Effective mass along ∇x from the ground state's density, in a centred rectangular lattice with plane group c2mm

In the infinite continuum, H = −∇² + (∇²√ρ)/√ρ has ground state √ρ, where

ρ = 1 + 0.5 C₁ + 0.7 C₂
C₁ = cos x cos y
C₂ = cos 2y

The coordinates are the phases of the reciprocal basis vectors, in which ∇² = ∂x² + 0.75∂y². For small k along ∇x the lowest band is φ|k|². Bound φ = m/m*, which is also a mean-field condensate's superfluid fraction at this density.

Bounds are rounded outwards (lower ones down, upper ones up). Percentages come from the printed numbers.

For periodic u, the state √ρ exp(iκ(x + u)) has energy κ²J, where J = ⟨ρ|∇(x + u)|²⟩ is a mean over the cell. The best u is exact to order κ², so φ = min J. Subdivision and a term-by-term estimate prove 0.25 ≤ ρ ≤ 2.2, so φ ≥ 0.25. By Cauchy–Schwarz, any conserved current also gives a lower bound. A uniform one gives φ ≥ 1/⟨1/ρ⟩ ≥ 0.67, and straight streamlines (Leggett) the mean of each line's harmonic mean, φ ≥ 0.94. At fixed x, ρ averages to 1, so no u(x) improves on φ ≤ 1.

Any u has a residual r = ∇·ρ∇(x + u), and correcting it would lower J by exactly ⟨r (−∇·ρ∇)⁻¹ r⟩. Replacing ρ there by its extremes puts the minimum between J − R/0.25 and J − R/2.2, where R = ⟨r (−∇²)⁻¹ r⟩. These four waves are needed, with −∇²f = tf:

wave | t | mean square
f₁ = sin x cos y | 1.75 | 1/4
f₂ = sin 2x | 4 | 1/2
f₃ = sin 2x cos 2y | 7 | 1/4
f₄ = sin x cos 3y | 7.75 | 1/4

∇x·∇C₁ = −f₁ and ∇x·∇C₂ = 0. So u = 0 has r = −0.5 f₁ and R = 0.5²×(1/4)/1.75 ≈ 0.03571, giving 0.857 ≤ φ ≤ 0.984, which gains nothing from below. Next vary u in f₁.

−∇·(C₁∇f₁) = (1/2) f₂ + (7/8) f₃
−∇·(C₂∇f₁) = (1/8) f₁ + (13/8) f₄

With coefficient c₁, J = 1 + 0.25 c₁ + 0.459375 c₁². Near its minimum, u = −0.27 f₁ has J ≈ 0.9660 and
r = −0.003875 f₁ + 0.0675 f₂ + 0.118125 f₃ + 0.307125 f₄.
Then R ≈ 0.004113 (74.0% from f₄, 13.8% from f₂, 12.1% from f₃ and the rest from f₁), so 0.949 ≤ φ ≤ 0.965. The best u has the symmetry of ∇x·∇ρ, and all such waves up to a cutoff give:

symmetrized waves in u | J ≤ | φ ≥ | φ ≤ | width/(1 − φ) | time
1 with t ≤ 1.75 | 0.966 | 0.949 | 0.965 | 41% | 0.5 ms
3 with t ≤ 7 | 0.966 | 0.952 | 0.964 | 31% | 5 ms
8 with t ≤ 16 | 0.9617 | 0.9599 | 0.9615 | 4.1% | 0.9 ms
18 with t ≤ 39 | 0.961042 | 0.960951 | 0.961031 | 0.21% | 0.7 ms
40 with t ≤ 87.75 | 0.9610140 | 0.9610074 | 0.9610132 | 0.015% | 1 ms
89 with t ≤ 196 | 0.96101154 | 0.96101150 | 0.96101154 | 0.00010% | 8 ms

So 1.04057023 ≤ m*/m ≤ 1.04057028. Second order in ρ − 1 gives 1 − 0.03571, which is provably too high, by about 8.4% of 1 − φ. Along ∇y, φ lies in [0.6895, 0.6896], so that direction is heavier.

Changing the modulation gives:

ρ | second order | certified φ
1 + 0.25 C₁ + 0.35 C₂ | 0.9911 | [0.9910, 0.9911]
1 − 0.25 C₁ − 0.35 C₂ | 0.9911 | [0.9904, 0.9905]
1 + 0.7 C₂ | 1 | 1
1 + 0.5 C₁ | 0.9643 | [0.9629, 0.9630]